TM gap above band 2 of a rectangular photonic crystal of square rods, with plane group p2mg

Light in the plane of an infinite crystal obeys −∇²E = (2πν)² εE, for the field perpendicular to the plane, where ν is 1 over the vacuum wavelength. The cell is spanned by perpendicular vectors of lengths 1 and 0.8. With centres in fractional coordinates, ε = 9 in squares of side 0.3 (parallel to the axes) centred at (1/4, 0.4) and (3/4, 0.6); and ε = 1 elsewhere. Bound max ν₂(k) and min ν₃(k) over the Brillouin zone.

Bounds, including that on |k|, are rounded outwards (lower ones down, upper ones up). So are the percentages that bound gap/midgap, which come from the printed bounds on ν.

Wave vectors are listed in the reciprocal basis, so exp(2πi G·r) is periodic for integers G = (h, j), and |G|² = h² + 1.5625j². The squares fill f = 2×0.3²/0.8 ≈ 0.2250 of the cell. So ε has mean 2.800 and Fourier coefficients 8 × f F S, where F is the product of sin x/x at x = π × side × each Cartesian component of G, and S is the mean of exp(−2πi G·r) over the centres. These are the first few, with each entry calculated from unrounded values:

G | G² | F | S | coefficient
(1, 0) | 1 | 0.858 | 0 | 0
(0, 1) | 1.5625 | 0.784 | −0.809 | −1.142
(1, 1) | 2.5625 | 0.673 | −0.588 | −0.712
(2, 0) | 4 | 0.505 | −1 | −0.908
(2, 1) | 5.5625 | 0.396 | 0.809 | 0.576
(0, 2) | 6.25 | 0.300 | 0.309 | 0.167
(1, 2) | 7.25 | 0.258 | 0.951 | 0.441

Write [g] for a function's matrix in the kept plane waves. Ritz's method, with [ε], gives upper bounds. By Cauchy–Schwarz, multiplication by a positive g is at least the operator that is [1/g]⁻¹ on those waves and 0 on the rest. Apply that to g = c − ε, with a constant c > 9. The omitted waves then decouple and see ε = c. So replacing [ε] by c − [1/g]⁻¹ gives lower bounds, so long as each omitted wave has |k + G|² ≥ cν².

Symmetry and time reversal leave 1/4 of the zone, a quadrilateral with corners Γ = (0, 0), X = (1/2, 0), Y = (0, 1/2) and S = (1/2, 1/2). There |k| ≤ 0.8004, so c = (least omitted |G| − 0.8004)²/0.77², rounded down, serves up to ν = 0.77. Where a coarse search puts the edges:

waves | next G² | c | ν₂ at (0, 1/8) | ν₃ at (1/4, 1/2) | time
15 | 6.25 | 4.87 | ≤ 0.449, no lower bound | ≤ 0.586, no lower bound | 3 ms
47 | 18.0625 | 20 | [0.4345, 0.4438] | [0.545, 0.562] | 7 ms
133 | 55.0625 | 73.9 | [0.4421, 0.4433] | [0.5587, 0.5610] | 27 ms
353 | 140.5625 | 206 | [0.44299, 0.44322] | [0.56020, 0.56065] | 0.3 s

With 353 waves, the symmetry points and corners have:

k | vacuum ν² | ν₂ | ν₃
Γ | 0, 1 (×2) | [0.442, 0.443] | [0.639, 0.641]
X | 1/4 (×2), 29/16 (×4) | [0.282, 0.284] | [0.721, 0.722]
Y | 0.39 (×2), 1.39 (×4) | [0.411, 0.413] | [0.568, 0.570]
S | 0.64 (×4) | [0.370, 0.372] | [0.605, 0.607]

The quadratic form is convex in k. So on a triangle, the top Ritz value in the centre's two lowest states is greatest at a corner, and bounds ν₂ from above. Five triangles give ν₂ ≤ 0.4708:

corners | its ν there
Γ, Y, (1/4, 1/4) | 0.4708, 0.4607, 0.4270
Γ, (1/4, 0), (1/4, 1/4) | 0.4668, 0.3995, 0.4143
(1/4, 0), X, (1/4, 1/4) | 0.3956, 0.2962, 0.4206
(1/4, 1/4), Y, S | 0.4328, 0.4536, 0.4166
(1/4, 1/4), X, S | 0.4177, 0.3051, 0.4268

For ν₃, take the lower-bound form, replace it by its tangent in k at the centre, and add a large penalty, of rank two, on its own two lowest states there. The least eigenvalue is then at most ν₃², and concave in k, so it's least at a corner. Five triangles give ν₃ ≥ 0.5197:

corners | its ν there
Γ, (0, 1/4), (1/4, 1/4) | 0.6233, 0.6264, 0.6105
Γ, X, (1/4, 1/4) | 0.5966, 0.6976, 0.6099
(0, 1/4), Y, (1/4, 1/4) | 0.6254, 0.5251, 0.5952
(1/4, 1/4), Y, S | 0.5950, 0.5197, 0.5522
(1/4, 1/4), X, S | 0.6130, 0.6976, 0.5348

Now bisect the worst cell repeatedly, each half keeping its parent's bound if that is better.

triangles | max ν₂ ≤ | min ν₃ ≥ | gap/midgap ≥ | time
2 + 2 | 0.5004 | 0.4816 | not proved | 0.2 s
5 + 5 | 0.4708 | 0.5197 | 9.8% | 0.6 s
20 + 20 | 0.4470 | 0.5539 | 21.3% | 2.3 s
80 + 80 | 0.4434 | 0.5596 | 23.1% | 9.4 s

So 0.4434 < ν < 0.5596 has no TM mode. Conversely ν₂ ≥ 0.4430 at (0, 5/32) and ν₃ ≤ 0.5601 at (7/32, 1/2), which encloses both edges and limits the ratio to 23.4%. Before rounding, the cutoff's uncertainty in those two levels makes up nearly all of the enclosures' combined width. Those two Ritz states hold 94% and 59% of their electric energy where ε = 9.

TE modes fill this gap: band 2 runs from below 0.413 at X to above 0.697 at Γ.

With 147 waves and other sizes:

side | max ν₂ | min ν₃
0.24 | [0.490, 0.493] | [0.630, 0.634]
0.28 | [0.455, 0.458] | [0.582, 0.586]
0.32 | [0.430, 0.432] | [0.532, 0.536]
0.36 | [0.410, 0.413] | [0.483, 0.487]

Raising ε anywhere lowers every frequency, so 0.458 < ν < 0.532 stays free of TM modes even if each side errs independently by up to 0.02.